Dicke model of 2 + 20 qubits with a diamagnetic term

Qubits with Pauli matrices X, Y, Z form groups of N = 2 and 20, and Σₛ sums over group s. They couple to an untruncated mode through q = a + a† and yₛ = ΣₛXᵢ/√Nₛ. In units of a's quantum,
H = a†a + 0.25Σ₁Zᵢ + 2Σ₂Zᵢ + 0.25q² + 0.25qy₁ + 0.5qy₂.
Enclose the ground energy E over all spin sectors, and ⟨q²⟩.

Bounds and percentage ranges are rounded outwards (lower ends down, upper ends up), and product states' energies are rounded up. Gaps and percentage errors come from the printed numbers.

With |A|² = A†A, a†a = |a − a†|²/4 + q²/4 − 1/2, so the commuting coordinates x = (q, y₁, y₂) have the potential xᵀKx/4, with K = [2, 0.5, 1; 0.5, 0, 0; 1, 0, 0]. The qubits' splittings are Δ = 0.5, 4. If each group were an oscillator (Holstein–Primakoff), the squared frequencies would be the eigenvalues of diag(1, 0.5, 4)(K + diag(0, 0.5, 4)), so z³ − 18.25z² + 32.375z − 5 = 0 and z ≈ 0.171, 1.80, 16.3. The unrounded roots estimate E as (Σ√z − 5.5)/2 − 40.5 ≈ −40.35533. A product state with ⟨X⟩ = 0, 0, and each mode in its best Gaussian state, gives E ≤ −40.29289. Ritz's method on 1488 permutation-symmetric states about it gives E ≤ −40.35387, a gain of C ≈ 0.0610.

From below, subtract |A|²/4 for one operator A on each mode and each qubit, as if the ground state were a Gaussian in x.
For a: A = (a − a†) + 1.349q + 0.279y₁ + 0.187y₂. Its commutator leaves (1.349 − 1)/2 = 0.1745.
For a qubit of group 1: A = −icY + 0.741(X − y₁/√2) + (0.192q + 0.685y₁ − 0.008y₂)/√2. Its own X has the weight 0.741 + (0.685 − 0.741)/2 = 0.713, so c = 0.5/0.713 ≈ 0.70126 makes the commutator supply 0.25Z. In the sum over the group, Σ(X − y/√N)² = N − y² and its cross terms cancel, so the group costs 2(c² + 0.741²)/4 ≤ 0.52043.
For a qubit of group 2: A = −icY + 2.002(X − y₂/√20) + (0.375q − 0.023y₁ + 1.992y₂)/√20. Its own X has the weight 2.002 + (1.992 − 2.002)/20 = 2.0015, so c = 4/2.0015 ≈ 1.998501, and the cost is 20(c² + 2.002²)/4 ≤ 40.01006.
Let W's rows be the linear forms in x that end each A. What is left of K is
K + diag(0, 0.741², 2.002²) − WᵀW = [0.00271, 0.000734, 0.002273; 0.000734, 0.001486, −0.000877; 0.002273, −0.000877, 0.004907].
That is positive semidefinite, with the nonzero pivots 0.0027, 0.0013, 0.0013, so E ≥ 0.1745 − 0.52043 − 40.01006 = −40.35599.

With more digits, and with parts of W left out:
restriction | lower bound | gap/C | time
no x in the mode's A (adiabatic) | −41.001 | 11 | 10 ms
W diagonal | −41.052 | 11 | 10 ms
no q in the qubits' A | −40.459 | 1.7 | 9 ms
no y in the mode's A | −40.431 | 1.3 | 9 ms
no restriction | −40.35404 | 0.0028 | 10 ms
The oscillator estimate is too low by 2.1% to 2.4% of C.

Re-optimized squares give H + 0.01q² ≥ −40.346 and H − 0.01q² ≥ −40.3622. Subtracting E ≤ −40.35387 and dividing shows 0.787 ≤ ⟨q²⟩ ≤ 0.833 in the ground state, where a's vacuum has 1.

With one thing changed, and C taken afresh in each row:
change | product state's ⟨X⟩ | its energy | oscillator estimate | E | gap/C
mode–qubit couplings × 0.25 | 0, 0 | −40.2928932 | −40.2963982 | [−40.2963970, −40.2963947] | 6.6e-4
× 0.5 | 0, 0 | −40.2928932 | −40.3071819 | [−40.3071299, −40.3071222] | 5.4e-4
× 0.75 | 0, 0 | −40.292893 | −40.326158 | [−40.325842, −40.325802] | 0.0012
× 1.5 | 0, 0 | −40.2928 | −40.4732 | [−40.4533, −40.4512] | 0.013
× 2 | 0.863, 0.134 | −40.416 | unstable | [−40.700, −40.676] | 0.092
each N × 4 | 0, 0 | −161.792893 | −161.855333 | [−161.854981, −161.854921] | 9.7e-4
each N × 20 | 0, 0 | −809.792893 | −809.855333 | [−809.855272, −809.855247] | 4.0e-4